Choosing operators to bound an ionization energy: 8 electrons in 6 orbitals of the molecule N=C=BF

The molecule CHBFN (SMILES N=C=BF). It lies in the xy plane. Bond lengths in Å: C–B 1.41. We keep 8 electrons in 6 atom-centred combinations of RHF/6-31G* orbitals, and freeze the other 20. They are 1 = sp(F), 2 = pz(F), 3 = p(F), 4 = p(C), 5 = sp(B), 6 = pz(B).

Let a_p and b_p remove an up and a down electron from orbital p, and E_pq = a_p†a_q + b_p†b_q. Then H = Σ h_pq E_pq + ½ Σ (pq|rs) (E_pq E_rs − δ_qr E_ps) is defined by these rounded integrals, with h_pq = h_qp and (pq|rs) = (qp|rs) = (rs|pq). Any others are set to zero. That can drop small repulsion integrals, apart from their mean field, which we add to h. With that and the rounding, this H is only a model of the active space. Energies are in millihartree.
h11 = −5583, h22 = −5206, h33 = −5175, h44 = −1857, h55 = −2449, h66 = −2544, h13 = 14, h14 = 17, h15 = 26, h26 = −51, h34 = −19, h35 = −112, h45 = −127
(11|11) = 1024, (11|22) = 844, (11|33) = 835, (11|44) = 188, (11|55) = 278, (11|66) = 303, (22|22) = 929, (22|33) = 827, (22|44) = 203, (22|55) = 309, (22|66) = 344, (33|33) = 909, (33|44) = 206, (33|55) = 315, (33|66) = 337, (44|44) = 621, (44|55) = 311, (44|66) = 307, (55|55) = 508, (55|66) = 440, (66|66) = 496
(12|12) = 112, (13|13) = 109, (15|15) = 2, (16|16) = 3, (23|23) = 46, (26|26) = 6, (35|35) = 5, (45|45) = 7, (46|46) = 3, (56|56) = 34
(11|13) = −5, (11|14) = −6, (11|26) = −25, (11|34) = 10, (11|35) = −8, (11|45) = −5, (22|13) = −3, (22|14) = −5, (22|26) = −19, (22|34) = 8, (22|45) = −6, (33|13) = −3, (33|14) = −5, (33|26) = −16, (33|34) = 9, (33|45) = −6, (44|13) = −5, (44|15) = 5, (44|26) = −6, (44|34) = 6, (44|35) = −5, (44|45) = −6, (55|13) = 2, (55|15) = −2, (55|26) = −2, (55|34) = −2, (55|35) = −3, (66|26) = 2, (66|34) = −2, (66|35) = 3
(12|16) = −11, (12|25) = −3, (12|56) = 2, (13|14) = 3, (13|15) = −7, (13|35) = −4, (16|56) = −3, (23|56) = 3, (25|56) = −2, (26|35) = 3, (46|56) = 3

Let E₁ be the lowest energy of this finite-basis H for 8 electrons with total spin 0 (sector 1), and E₂ that for 7 electrons with total spin 1/2 (sector 2), in the same orbitals. To bound E₂ − E₁ we need both energies from both sides. ⟨H⟩ is linear in the moments γ_pq = ⟨E_pq⟩ and Γ(pq|rs) = ⟨E_pq E_rs⟩ − δ_qr γ_ps, the spin-free one- and two-electron reduced density matrices (RDMs). As H is real, we can take the state to be real, with γ_pq = γ_qp and Γ(pq|rs) = Γ(rs|pq) = Γ(qp|sr). Minimizing ⟨H⟩ over all values of the moments that meet a chosen set of necessary conditions is a semidefinite program, and gives a lower bound (the variational 2-RDM method, or bootstrap).

Our operators are the excitations E_pq, the triplet excitations M_pq = √6 b_p†a_q, the singlet pairs S_pq = b_q a_p + b_p a_q, the triplet pairs T_pq = √6 a_q a_p, the hole pairs S† and T†, and c_p = √2 a_p and c†. The square roots only clear fractions. Averaging a state over all directions of its spin leaves γ and Γ unchanged, so we always do so, for trial states too. Then γ and Γ determine the averages of our operators' products. Normal ordering gives
⟨S_pq†S_rs⟩ = Γ(pr|qs) + Γ(ps|qr)
⟨T_pq†T_rs⟩ = Γ(pr|qs) − Γ(ps|qr)
For holes, add 2δ_pq w_rs + 2δ_rs w_pq − δ_ps w_rq − δ_rq w_ps to each Γ(pq|rs), where w = δ − γ.

The N-representability conditions that we impose are:
- Sum rules, two for the number of electrons and one for the total spin: in sector 1, Σ γ_pp = 8, Σ_r Γ(pq|rr) = 7γ_pq and Σ_r Γ(pr|rq) = −2γ_pq, and in sector 2, Σ γ_pp = 7, Σ_r Γ(pq|rr) = 6γ_pq and Σ Γ(pq|qp) = −12.
- Box bounds: 0 ≤ γ_pp ≤ 2, 0 ≤ Γ(pp|qq) ≤ 4, and any other γ is within ±1 and Γ within ±2.
- ⟨A†A⟩ ≥ 0 for each single operator A above.
- The square O†O has ⟨O†O⟩ ≥ 0 for every real combination O of the operators in a chosen basis, so that their moment matrix ⟨A†B⟩ is positive semidefinite. It has a block for each type of operator, and the constant 1 counts as type E. Complete blocks give the P (S, T), Q (S†, T†) and G (E, M) conditions.

This H is small enough to diagonalize, so we do that first. To make a trial state for each sector, we take the main kets of its exact lowest state, and optimize and round their amplitudes. Each trial state, which we don't normalize, gives an upper bound. In its kets, pq creates the singlet pair a_p†b_q† + a_q†b_p†, pp creates a_p†b_p†, and a lone p creates a_p†.
ψ₁ = 1000|11 22 33 45⟩ + 700|11 22 33 55⟩ + 682|11 22 33 44⟩ + 308|11 26 33 45⟩ − 234|11 22 34 55⟩ + 208|11 26 33 44⟩ + 207|11 26 33 55⟩ + 168|11 22 35 44⟩ − 51|11 22 33 66⟩ + 44|11 33 45 66⟩ − 42|11 26 34 55⟩ + 42|14 22 33 55⟩ − 35|15 22 33 44⟩ + 31|11 26 35 44⟩ + 31|11 33 44 66⟩ + 28|11 33 55 66⟩ + 24|11 22 44 55⟩ + 9|11 22 34 66⟩ + 9|11 24 33 56⟩ + 8|14 26 33 55⟩ − 7|15 26 33 44⟩ − 6|11 22 35 66⟩ + 5|13 22 44 55⟩ − 5|22 33 45 66⟩ − 4|14 22 33 66⟩ − 4|22 33 44 66⟩ + 3|11 26 44 55⟩ − 3|11 34 55 66⟩ + 3|11 35 44 66⟩
Its energy is U₁ ≈ −20925.393, and its correlation energy, counted from the determinant of its most occupied natural orbitals, is 28. The orbitals hold 2.00, 1.85, 1.95, 1.01, 1.04 and 0.15 electrons.

ψ₂ = 500|11 22 33 4⟩ + 426|11 22 33 5⟩ + 180|11 26 33 4⟩ + 155|11 26 33 5⟩ + 147|11 22 35 4⟩ − 136|11 22 55 3⟩ + 30|11 26 35 4⟩ + 29|11 33 66 4⟩ − 27|11 22 45 3⟩ + 26|11 22 55 4⟩ − 26|11 26 55 3⟩ − 26|15 22 33 4⟩ + 23|11 33 66 5⟩ − 18|11 22 44 3⟩ + 16|22 33 55 1⟩ + 7|11 22 66 3⟩ + 7|11 33 56 2⟩ − 6|15 26 33 4⟩ + 5|13 22 55 4⟩ − 4|11 26 45 3⟩ + 4|26 33 55 1⟩ − 3|11 26 44 3⟩ + 3|11 26 55 4⟩ + 3|11 35 66 4⟩ − 3|22 33 66 4⟩
Its energy is U₂ ≈ −20564.332, and its correlation energy, counted from the determinant of its most occupied natural orbitals, is 11.1. The orbitals hold 2.00, 1.81, 1.87, 0.60, 0.53 and 0.19 electrons. We also solve each sector with complete blocks beforehand, and use those bounds and the exact energies to decide when to stop.

Each sector's gap is its U minus its lower bound, a gain is a rise of that bound, and the window on E₂ − E₁ is the sum of the two gaps. We use one basis for both sectors. We start from 73 operators, and add 9 by a quick search in sector 1 that, after each solve, takes the candidate with the highest estimated gain per operator. That gives this basis:
Complete blocks: E, M
Block S: S26, S55, S66
Block S†: S11†, S22†, S33†, S66†
Block T†: T23†, T25†
The bounds are then −20927.561 and −20569.04.

At each step we look for single operators or groups of up to three that would rule out either sector's minimizer, and shortlist them by cheap estimates that use the trial states. We try each candidate by solving both sectors again, and keep the one that narrows the window most per operator. Those that we show or work through are picked afterwards: the winner, the best for each sector alone, and a sample that favours the better ones. We give each with the lowest eigenvalue that its block would have at each sector's minimizer. It can gain only where that is negative. Choices are made before rounding, and ties or very near ties are broken arbitrarily. Gains, losses and computed bounds follow from the rounded gaps, so a very small gain or loss shows as zero. Moments, matrix entries, weights and other diagnostics are each rounded from unrounded values, so they can disagree in the last digits, or show as zero when small. Numbers are computed in floating point unless they are called proved. Proved bounds are rounded outwards, and their differences come from the printed numbers. By the minimizer we mean the optimal moments, taken near their analytic centre if they aren't unique.

The dual solution is a certificate: it writes ⟨H⟩ as the bound plus nonnegative terms, such as weighted squares. A term's slack is its value in ψ, so the slacks add up to the gap and show where the bound, or ψ, falls short. In a tight certificate, an operator's square can therefore have a large weight only if the operator nearly annihilates ψ. A certificate's split into squares isn't unique, so squares that we quote in different places can come from different splits.

Step 1. The gaps are 2.168 and 4.71. We try 27 candidates, and show 7.
The minimizer in sector 1 has Γ(46|46) = −0.0538 (−0.020 in ψ₁; coefficient 3 in ⟨H⟩, counting every term with this moment), Γ(44|44) = 0.334, Γ(44|45) = 0.462, Γ(44|55) = 0.745, Γ(45|54) = 0.587, Γ(46|56) = −0.0585 and Γ(66|66) = 0.0097. For O = S66 + 0.7 S44 − 0.4 S45,
⟨O†O⟩ = 2Γ(66|66) + 0.98Γ(44|44) + 0.16[Γ(44|55) + Γ(45|54)] + 2.8Γ(46|46) − 1.6Γ(46|56) − 1.12Γ(44|45) = 0.0194 + 0.3273 + 0.2131 − 0.1506 + 0.0936 − 0.5174 = −0.0146, against 0.024 in ψ₁.
add | eigenvalue in sector 1 | in sector 2 | gain in sector 1 | in sector 2
S35 | −0.0033 | −0.033 | 0.058 | 0.59
S44, S45 | −0.024 | −0.062 | 0.145 | 1.89
S14† | −0.00051 | −0.0015 | 0.019 | 0.05
S26† | −0.0036 | −0.0073 | 0.144 | 0.40
S55† | −0.00060 | −0.0048 | 0.012 | 0.39
T12† | −0.00043 | −0.000083 | 0.043 | 0.00
T56† | −0.000008 | −0.0018 | 0.001 | 0.11
We keep S44 and S45. The operator S45 − 1.1 S55 takes an electron from the antibonding combination of p(C) and sp(B), φ4 − 1.1φ5 (where φ_p is orbital p), which holds only 0.08 electrons. So its square averages to only 0.024 in ψ₂, against 0.072 for S45 alone. The new certificate in sector 2 has S45 in the square of S44 − 0.29 S45 + 0.13 S55 + 0.09 S66 + …, with weight 98.

Step 2. The gaps are 2.023 and 2.819. We try 24 candidates, and show 10.
Sector 2. Terms with most slack, taking at most one from each block: the square of E44 + 0.7 E55 + 0.43 E66 − 1.24 + … with weight 186 has 0.6; the square of S33† + 0.34 S11† + 0.11 S22† with weight 90 has 0.41.
The minimizer in sector 2 has Γ(33|33) = 1.717 (1.750 in ψ₂) and Γ(33|34) = −0.054 (−0.079 in ψ₂; coefficient 18 in ⟨H⟩). For A = S33† and B = S34†,
⟨A†A⟩ = 4 − 4γ33 + 2Γ(33|33) = 0
⟨A†B⟩ = −2γ34 + 2Γ(33|34) = 0.031, ⟨B†B⟩ = 2 − γ33 − γ44 + Γ(33|44) + Γ(34|43) = 0.06
So O = A − 0.4B has ⟨O†O⟩ = −0.015, against 0.0043 in ψ₂.
add | eigenvalue 1 | eigenvalue 2 | gain 1 | gain 2
S14† | −0.00033 | −0.0024 | 0.021 | 0.085
S34† | −0.00089 | −0.014 | 0.036 | 0.343
S35† | −0.00051 | −0.0044 | 0.018 | 0.355
S44†, S45† | −0.015 | −0.039 | 0.110 | 0.412
S45† | −0.0011 | −0.0078 | 0.039 | 0.285
S45†, S55† | −0.018 | −0.0078 | 0.238 | 0.393
S55† | −0.00023 | −0.0041 | 0.012 | 0.307
T36† | −0.0037 | −0.00040 | 0.148 | 0.024
T46† | −0.000007 | −0.00044 | 0.000 | 0.040
T56† | −0.00013 | −0.0015 | 0.007 | 0.091
We keep S34†, which puts a singlet pair into p(F) and p(C). The new certificate in sector 2 has S34† in the square of S33† + 0.18 S11† − 0.16 S34† + 0.07 S22†, with weight 72.

Step 3. The gaps are 1.987 and 2.476. We try 25 candidates, and show 10.
The minimizer in sector 2 has Γ(22|33) = 3.343 (3.374 in ψ₂). For A = S23† and B = S36†,
⟨A†A⟩ = 2 − γ22 − γ33 + Γ(22|33) + Γ(23|32) = 0
⟨A†B⟩ = −γ26 + Γ(23|36) + Γ(26|33) = −0.030, ⟨B†B⟩ = 2 − γ33 − γ66 + Γ(33|66) + Γ(36|63) = 0.13
So O = A + 0.2B has ⟨O†O⟩ = −0.0068, against 0.00011 in ψ₂.
add | eigenvalue 1 | eigenvalue 2 | gain 1 | gain 2
S11 | −0.00025 | −0.000002 | 0.012 | 0.000
S33, S34, S35 | −0.012 | −0.0065 | 0.246 | 0.071
S34 | −0.0015 | −0.0026 | 0.018 | 0.012
S35 | −0.0069 | −0.0025 | 0.078 | 0.032
S23†, S36† | −0.0019 | −0.0065 | 0.317 | 0.687
S23†, S56† | −0.0018 | −0.0047 | 0.337 | 0.568
S26† | −0.0024 | −0.0037 | 0.114 | 0.130
S44†, S45†, S55† | −0.021 | −0.015 | 0.370 | 0.109
T36† | −0.0039 | −0.00073 | 0.178 | 0.040
T56† | −0.00015 | −0.00058 | 0.008 | 0.035
We keep S23† and S36†.

Step 4. The gaps are 1.670 and 1.789. We try 29 candidates, and show 7.
The minimizer in sector 2 has this moment matrix. For A = S22†, B = S26† and C = S66†,
⟨A†A⟩ = 4 − 4γ22 + 2Γ(22|22) = 0.0084
⟨A†B⟩ = −2γ26 + 2Γ(22|26) = −0.0633, ⟨B†B⟩ = 2 − γ22 − γ66 + Γ(22|66) + Γ(26|62) = 0.374
⟨A†C⟩ = 2Γ(26|26) = 0.165, ⟨B†C⟩ = −2γ26 + 2Γ(26|66) = −1.085, ⟨C†C⟩ = 4 − 4γ66 + 2Γ(66|66) = 3.24
So O = A + 0.5B + 0.1C has ⟨O†O⟩ = −0.0045, against 0.0016 in ψ₂.
add | eigenvalue 1 | eigenvalue 2 | gain 1 | gain 2
S25† | −0.0014 | −0.00013 | 0.078 | 0.003
S26† | −0.0028 | −0.0042 | 0.162 | 0.198
S35† | −0.00074 | −0.0040 | 0.007 | 0.200
S44†, S45† | −0.0089 | −0.0017 | 0.069 | 0.027
S46† | −0.00024 | −0.00015 | 0.012 | 0.016
S55† | −0.0032 | −0.0026 | 0.032 | 0.127
T36† | −0.0047 | −0.00068 | 0.292 | 0.032
We keep S26†, which puts a singlet pair into pz(F) and pz(B). To see why S22† and S26† go together, note that S22†|11 33 66 4⟩ = −S26†|11 26 33 4⟩. These kets have amplitudes 29 and 180 in ψ₂, so they cancel in S22† + 0.16 S26†. Its square averages to 0.00020 in ψ₂, against 0.0089 for S22† alone. The new certificate in sector 2 has S26† in the square of S22† + 0.27 S26† + 0.18 S11† + 0.04 S66† + …, with weight 89, and its cross terms with S26† supply −99 of the coefficient −102 of γ26 in ⟨H⟩.

Step 5. The gaps are 1.508 and 1.591. We try 28 candidates, and show 8.
Sector 1. Terms with most slack: the square of E44 + 0.4 E55 + 0.31 E22 − 2 + … with weight 257 has 0.30; the square of M35 − 0.32 M22 − 0.32 M33 + 0.29 M26 + … with weight 51 has 0.21; the square of S66 + 0.27 S55 − 0.2 S45 − 0.15 S26 + … with weight 40 has 0.20.
The minimizer in sector 2 has Γ(33|33) = 1.733 (1.750 in ψ₂) and Γ(33|34) = −0.069 (−0.079 in ψ₂; coefficient 18 in ⟨H⟩). For A = S33†, B = S34† and C = S44†,
⟨A†A⟩ = 4 − 4γ33 + 2Γ(33|33) = 0.0016
⟨A†B⟩ = −2γ34 + 2Γ(33|34) = 0.0098, ⟨B†B⟩ = 2 − γ33 − γ44 + Γ(33|44) + Γ(34|43) = 0.059
⟨A†C⟩ = 2Γ(34|34) = −0.003, ⟨B†C⟩ = −2γ34 + 2Γ(34|44) = 0.184, ⟨C†C⟩ = 4 − 4γ44 + 2Γ(44|44) = 1.59
So O = A − 0.3B + 0.03C has ⟨O†O⟩ = −0.0010, against 0.00040 in ψ₂.
add | eigenvalue 1 | eigenvalue 2 | gain 1 | gain 2
S34 | −0.0027 | −0.0020 | 0.035 | 0.008
S24† | −0.00062 | −0.00017 | 0.010 | 0.018
S35† | −0.00066 | −0.0042 | 0.006 | 0.199
S44† | −0.0016 | −0.0011 | 0.011 | 0.020
S45†, S55† | −0.015 | −0.0027 | 0.152 | 0.147
T36† | −0.0048 | −0.0012 | 0.290 | 0.052
T36†, T56† | −0.0058 | −0.0019 | 0.449 | 0.144
T56† | −0.00019 | −0.00029 | 0.010 | 0.021
We keep T36†, which puts a triplet pair into p(F) and pz(B). Note that T36†|11 22 34 55⟩ = T25†|11 26 33 45⟩. These kets have amplitudes −234 and 308 in ψ₁, so they cancel in T36† + 0.76 T25†. Its square averages to 0.0004 in ψ₁, against 0.14 for T36† alone. The new certificate in sector 1 has T36† in the square of T36† + 0.75 T25† − 0.42 T23†, with weight 60.

Step 6. The gaps are 1.218 and 1.539. We try 25 candidates, and show 9.
The minimizer in sector 1 has γ66 = 0.159 (0.154 in ψ₁) and Γ(26|53) = 0.1223 (0.1188 in ψ₁; coefficient 6 in ⟨H⟩). For A = T36†, B = T25† and C = T24†,
⟨A†A⟩ = 6 − 3γ33 − 3γ66 + Γ(33|66) − Γ(36|63) = 0.14352
⟨A†B⟩ = Γ(23|56) − Γ(26|53) = −0.17769, ⟨B†B⟩ = 6 − 3γ22 − 3γ55 + Γ(22|55) − Γ(25|52) = 0.22000
⟨A†C⟩ = Γ(23|46) − Γ(26|43) = 0.1746, ⟨B†C⟩ = −3γ45 + Γ(22|45) − Γ(24|52) = −0.2114, ⟨C†C⟩ = 6 − 3γ22 − 3γ44 + Γ(22|44) − Γ(24|42) = 0.243
So O = A + 0.7B − 0.1C has ⟨O†O⟩ = −0.00034, against 0.00030 in ψ₁.
add | eigenvalue 1 | eigenvalue 2 | gain 1 | gain 2
S35 | −0.012 | −0.0026 | 0.117 | 0.024
S12† | −0.00014 | −0.00033 | 0.027 | 0.015
S15† | −0.00063 | −0.0019 | 0.004 | 0.104
S25† | −0.0014 | −0.00019 | 0.080 | 0.002
S35† | −0.0019 | −0.0031 | 0.013 | 0.190
S35†, S44† | −0.0029 | −0.0033 | 0.023 | 0.192
S45†, S55† | −0.015 | −0.0021 | 0.064 | 0.137
T24† | −0.00027 | −0.00029 | 0.013 | 0.007
T56† | −0.0019 | −0.0010 | 0.159 | 0.092
We keep T56†, which puts a triplet pair into sp(B) and pz(B). Note that T36†|11 22 34 55⟩ = T56†|11 22 33 45⟩. These kets have amplitudes −234 and 1000 in ψ₁, so they cancel in T36† + 0.23 T56†. Its square averages to 0.0024 in ψ₁, against 0.14 for T36† alone. The new certificate in sector 1 has T56† in the square of T36† − 0.79 T23† + 0.32 T25† + 0.11 T56†, with weight 96, and its cross terms with T56† supply −65 of the coefficient −224 of γ35 in ⟨H⟩.

Step 7. The gaps are 1.059 and 1.447. We try 27 candidates, and show 6.
Sector 1. Slack in each block or other part of the certificate, leaving out any that rounds to zero: single operators 0.09, E 0.35, M 0.40, S 0.11, S† 0.07, T† 0.04.
Sector 1. Terms with most slack: the square of M34 + 0.81 M35 − 0.68 M33 − 0.53 M66 + … with weight 25 has 0.16; the square of E44 + 0.41 E26 + 0.39 E66 − 2.17 + … with weight 190 has 0.15; the square of S66 + 0.21 S55 − 0.18 S45 − 0.15 S26 + … with weight 48 has 0.11.
The minimizer in sector 2 has this moment matrix. For A = T12† and B = T25†,
⟨A†A⟩ = 6 − 3γ11 − 3γ22 + Γ(11|22) − Γ(12|21) = 0.00016
⟨A†B⟩ = 3γ15 + Γ(12|25) − Γ(15|22) = −0.0142, ⟨B†B⟩ = 6 − 3γ22 − 3γ55 + Γ(22|55) − Γ(25|52) = 0.44
So O = A + 0.03B has ⟨O†O⟩ = −0.00030, against 0.000023 in ψ₂.
add | eigenvalue 1 | eigenvalue 2 | gain 1 | gain 2
S22 | −0.0010 | −0.0018 | 0.032 | 0.015
S35 | −0.0093 | −0.0023 | 0.092 | 0.024
S24† | −0.00030 | −0.00014 | 0.007 | 0.013
S35† | −0.0014 | −0.0035 | 0.013 | 0.200
T12† | −0.00050 | −0.00033 | 0.054 | 0.004
T34†, T35† | −0.0023 | 0 | 0.047 | 0.000
We keep S35†, which puts a singlet pair into p(F) and sp(B).

Step 8. The gaps are 1.046 and 1.247. We try 27 candidates, and show 8.
Sector 1. The off-diagonal moments that lower the minimizer's energy most, relative to ψ₁, are γ35 = 0.2147 (0.2125 in ψ₁; coefficient −224 in ⟨H⟩), Γ(56|56) = −0.035 (−0.022 in ψ₁; coefficient 34 in ⟨H⟩) and Γ(56|65) = −0.093 (−0.082 in ψ₁; coefficient 34 in ⟨H⟩).
The minimizer in sector 2 has this moment matrix. For A = S13†, B = S11† and C = S35†,
⟨A†A⟩ = 2 − γ11 − γ33 + Γ(11|33) + Γ(13|31) = 0
⟨A†B⟩ = −2γ13 + 2Γ(11|13) = −0.00022, ⟨B†B⟩ = 4 − 4γ11 + 2Γ(11|11) = 0.0004
⟨A†C⟩ = −γ15 + Γ(13|35) + Γ(15|33) = 0.0064, ⟨B†C⟩ = 2Γ(13|15) = 0.005, ⟨C†C⟩ = 2 − γ33 − γ55 + Γ(33|55) + Γ(35|53) = 0.19
So O = A + 0.5B − 0.05C has ⟨O†O⟩ = −0.00054, against 0.00011 in ψ₂.
add | eigenvalue 1 | eigenvalue 2 | gain 1 | gain 2
S11 | −0.00031 | −0.00030 | 0.016 | 0.002
S22 | −0.0011 | −0.0018 | 0.036 | 0.010
S33, S35 | −0.010 | −0.0062 | 0.095 | 0.088
S34 | −0.0034 | −0.0033 | 0.032 | 0.045
S35 | −0.0089 | −0.0026 | 0.092 | 0.044
S13† | −0.00018 | −0.00048 | 0.010 | 0.026
S25† | −0.0014 | −0.00066 | 0.081 | 0.023
T46† | −0.000001 | −0.00040 | 0.000 | 0.004
We keep S35, which takes a singlet pair from p(F) and sp(B).

Step 9. The gaps are 0.954 and 1.203. We try 24 candidates, and show 8.
Sector 2. Slack by part: single operators 0.05, E 0.44, M 0.58, S 0.06, S† 0.06, T† 0.01.
Sector 2. Terms with most slack: the square of M35 + 0.57 M55 − 0.35 M54 − 0.32 M34 + … with weight 36 has 0.16; the square of E32 + 0.79 E56 + 0.67 E65 − 0.5 E64 + … with weight 45 has 0.11; the square of S44 + 0.3 S66 − 0.3 S45 + 0.28 S55 + … with weight 59 has 0.06.
The minimizer in sector 1 has Γ(26|33) = 1.033 (1.029 in ψ₁; coefficient −32 in ⟨H⟩) and Γ(23|52) = −0.2046 (−0.2022 in ψ₁; coefficient 0 in ⟨H⟩). For A = S23†, B = S36† and C = S25†,
⟨A†A⟩ = 2 − γ22 − γ33 + Γ(22|33) + Γ(23|32) = 0.0011
⟨A†B⟩ = −γ26 + Γ(23|36) + Γ(26|33) = −0.0071, ⟨B†B⟩ = 2 − γ33 − γ66 + Γ(33|66) + Γ(36|63) = 0.0470
⟨A†C⟩ = −γ35 + Γ(22|35) + Γ(23|52) = −0.0118, ⟨B†C⟩ = Γ(23|56) + Γ(26|53) = 0.0658, ⟨C†C⟩ = 2 − γ22 − γ55 + Γ(22|55) + Γ(25|52) = 0.0915
So O = A − 0.7B + 0.6C has ⟨O†O⟩ = −0.0024, against 0.00048 in ψ₁.
add | eigenvalue 1 | eigenvalue 2 | gain 1 | gain 2
S33 | −0.00014 | −0.0032 | 0.003 | 0.044
S34 | −0.0011 | −0.0030 | 0.014 | 0.033
S12† | −0.00014 | −0.00015 | 0.028 | 0.011
S25† | −0.0013 | −0.00067 | 0.067 | 0.022
S44†, S45† | −0.010 | −0.0040 | 0.078 | 0.024
S44†, S45†, S55† | −0.012 | −0.0094 | 0.184 | 0.044
T16† | −0.00031 | −0.000066 | 0.007 | 0.001
T46† | −0.000001 | −0.00053 | 0.000 | 0.006
We keep S25†, which puts a singlet pair into pz(F) and sp(B). Note that S36†|11 22 34 55⟩ = −S25†|11 26 33 45⟩. These kets have amplitudes −234 and 308 in ψ₁, so they cancel in S36† − 0.76 S25†. Its square averages to 0.00015 in ψ₁, against 0.047 for S36† alone. The new certificate in sector 1 has S25† in the square of S23† − 0.85 S36† + 0.73 S25†, with weight 40, and its cross terms with S25† supply −59 of the coefficient −224 of γ35 in ⟨H⟩.

Step 10. The gaps are 0.887 and 1.181. We try 21 candidates, and show 9.
The minimizer in sector 1 has Γ(23|56) = −0.0551 (−0.0577 in ψ₁; coefficient 6 in ⟨H⟩) and γ66 = 0.1571 (0.1544 in ψ₁). For A = S36†, B = S25† and C = S24†,
⟨A†A⟩ = 2 − γ33 − γ66 + Γ(33|66) + Γ(36|63) = 0.04733
⟨A†B⟩ = Γ(23|56) + Γ(26|53) = 0.06528, ⟨B†B⟩ = 2 − γ22 − γ55 + Γ(22|55) + Γ(25|52) = 0.0900
⟨A†C⟩ = Γ(23|46) + Γ(26|43) = −0.0534, ⟨B†C⟩ = −γ45 + Γ(22|45) + Γ(24|52) = −0.0701, ⟨C†C⟩ = 2 − γ22 − γ44 + Γ(22|44) + Γ(24|42) = 0.066
So O = A − 0.54B + 0.2C has ⟨O†O⟩ = −0.00051, against 0.00036 in ψ₁.
add | eigenvalue 1 | eigenvalue 2 | gain 1 | gain 2
S33 | −0.000094 | −0.0033 | 0.002 | 0.037
S34 | −0.00088 | −0.0030 | 0.011 | 0.029
S14† | −0.0012 | −0.00054 | 0.003 | 0.003
S15† | −0.0013 | −0.00019 | 0.007 | 0.002
S24† | −0.00044 | −0.0010 | 0.034 | 0.017
S44†, S45† | −0.013 | −0.0047 | 0.125 | 0.019
S44†, S45†, S55† | −0.015 | −0.011 | 0.225 | 0.044
S45† | −0.00082 | −0.00055 | 0.018 | 0.011
T24† | −0.00037 | −0.000036 | 0.027 | 0.000
We keep S44†, S45† and S55†. The operator S45† + S44† puts an electron into the bonding combination of sp(B) and p(C), φ5 + φ4, which already holds 1.94 electrons. So its square averages to only 0.12 in ψ₁, against 1.3 for S45† alone. The new certificate in sector 1 has S45† in the square of S45† + 0.83 S44† + 0.57 S55† + 0.22 S34† + …, with weight 44, and its cross terms with S45† supply −247 of the coefficient −254 of γ45 in ⟨H⟩.

Step 11. The gaps are 0.662 and 1.137. We try 21 candidates, and show 6.
Sector 1. Terms with most slack: the square of E44 − 0.33 E45 + 0.29 E54 − 1.72 + … with weight 199 has 0.07; the square of S11† + 0.86 S45† + 0.69 S44† + 0.5 S55† + … with weight 48 has 0.06.
The minimizer in sector 1 has Γ(44|44) = 0.3326 (0.3341 in ψ₁). For A = S44, B = S45 and C = S34,
⟨A†A⟩ = 2Γ(44|44) = 0.66524
⟨A†B⟩ = 2Γ(44|45) = 0.92439, ⟨B†B⟩ = Γ(44|55) + Γ(45|54) = 1.3364
⟨A†C⟩ = 2Γ(34|44) = −0.2119, ⟨B†C⟩ = Γ(34|45) + Γ(35|44) = −0.0689, ⟨C†C⟩ = Γ(33|44) + Γ(34|43) = 1.024
So O = A − 0.68B + 0.16C has ⟨O†O⟩ = −0.00058, against 0.0023 in ψ₁.
add | eigenvalue 1 | eigenvalue 2 | gain 1 | gain 2
S33 | −0.00016 | −0.0024 | 0.002 | 0.030
S33, S34 | −0.0023 | −0.0029 | 0.052 | 0.032
S34 | −0.0012 | −0.0028 | 0.015 | 0.023
S13† | −0.0011 | −0.00071 | 0.012 | 0.027
T12† | −0.00039 | −0.00059 | 0.049 | 0.009
T26†, T45† | −0.0021 | 0 | 0.055 | 0.000
We keep T12†, which puts a triplet pair into sp(F) and pz(F). Since T12† puts an electron into the nearly full sp(F), it nearly annihilates ψ₁, and its square averages to only 0.0002 there. The new certificate in sector 1 has T12† in the square of T12† − 0.03 T36† + 0.03 T23† + …, with weight 314.

Step 12. The gaps are 0.613 and 1.128. We try 25 candidates, and show 8.
Sector 1. Slack by part: single operators 0.05, E 0.19, M 0.20, S 0.03, S† 0.11, T† 0.03.
Sector 1. Off the diagonal, the energy is lowered most by Γ(56|65) = −0.094 (−0.082 in ψ₁; coefficient 34 in ⟨H⟩), Γ(56|56) = −0.029 (−0.022 in ψ₁; coefficient 34 in ⟨H⟩), γ35 = 0.2131 (0.2125 in ψ₁; coefficient −224 in ⟨H⟩) and γ26 = 0.5238 (0.5229 in ψ₁; coefficient −102 in ⟨H⟩).
The minimizer in sector 1 has γ66 = 0.1567 (0.1544 in ψ₁) and Γ(36|63) = −0.1547 (−0.1528 in ψ₁; coefficient 0 in ⟨H⟩). For A = S36†, B = S23† and C = S56†,
⟨A†A⟩ = 2 − γ33 − γ66 + Γ(33|66) + Γ(36|63) = 0.0472
⟨A†B⟩ = −γ26 + Γ(23|36) + Γ(26|33) = −0.00776, ⟨B†B⟩ = 2 − γ22 − γ33 + Γ(22|33) + Γ(23|32) = 0.0013
⟨A†C⟩ = −γ35 + Γ(35|66) + Γ(36|65) = −0.2024, ⟨B†C⟩ = Γ(25|36) + Γ(26|35) = 0.0305, ⟨C†C⟩ = 2 − γ55 − γ66 + Γ(55|66) + Γ(56|65) = 0.867
So O = A + 0.8B + 0.2C has ⟨O†O⟩ = −0.00090, against 0.00039 in ψ₁.
add | eigenvalue 1 | eigenvalue 2 | gain 1 | gain 2
S14 | 0 | −0.00011 | 0.000 | 0.004
S22 | −0.00047 | −0.0010 | 0.011 | 0.022
S33 | −0.00017 | −0.0023 | 0.002 | 0.034
S13† | −0.0010 | −0.0014 | 0.011 | 0.033
S24†, S46† | −0.00040 | −0.0023 | 0.033 | 0.056
S56† | −0.00066 | −0.00024 | 0.031 | 0.019
T16†, T46† | −0.00054 | −0.00021 | 0.032 | 0.006
T24† | −0.00032 | −0.00011 | 0.023 | 0.002
We keep S56†, which puts a singlet pair into sp(B) and pz(B). Note that S36†|11 22 34 55⟩ = S56†|11 22 33 45⟩. These kets have amplitudes −234 and 1000 in ψ₁, so they cancel in S36† + 0.23 S56†. Its square averages to 0.00069 in ψ₁, against 0.047 for S36† alone. The new certificate in sector 1 has S56† in the square of S23† + 0.59 S36† − 0.14 S25† + 0.05 S56†, with weight 163, and its cross terms with S56† supply −2.4 of the coefficient −4 of Γ(26|55) in ⟨H⟩.

With 16 operators added, the gaps are 0.582 and 1.109. We stop here, because little is left to gain in this way. Complete blocks would leave 0.213 and 0.877.

The sum-of-squares certificate for the conditions that we chose, rounded to rational numbers and verified in exact arithmetic, proves E₁ ≥ −20925.976. These are some of its main squares:
weight | operator | slack
193 | E44 − 0.34 E45 + 0.3 E54 − 1.56 + … | 0.07
182 | E26 + 0.54 E35 − 0.38 E33 + 0.45 + … | 0.02
104 | M33 + 0.87 M22 + 0.8 M66 + 0.8 M55 + … | 0.02
38 | S45† + 0.85 S44† + 0.53 S55† + 0.25 S34† + … | 0.05

The sum-of-squares certificate for the conditions that we chose, rounded to rational numbers and verified in exact arithmetic, proves E₂ ≥ −20565.441. These are some of its main squares:
weight | operator | slack
155 | E26 + 0.78 E55 + 0.69 E44 − 1.14 + … | 0.06
36 | E32 + 0.97 E56 + 0.65 E65 − 0.48 E64 + … | 0.09
21 | M32 + 0.72 M56 + 0.46 M65 + 0.36 M23 + … | 0.05
11 | S45† + 0.61 S44† + 0.4 S55† − 0.11 S35† + … | 0.02

With the trial states, we have proved −20925.976 ≤ E₁ ≤ −20925.392 and −20565.441 ≤ E₂ ≤ −20564.331, and so 359.951 ≤ E₂ − E₁ ≤ 361.645. In particular, sector 1 is the lower. This holds for this rounded H, and is not a bound for the real molecule. Our earlier diagonalization gave E₂ − E₁ ≈ 360.910.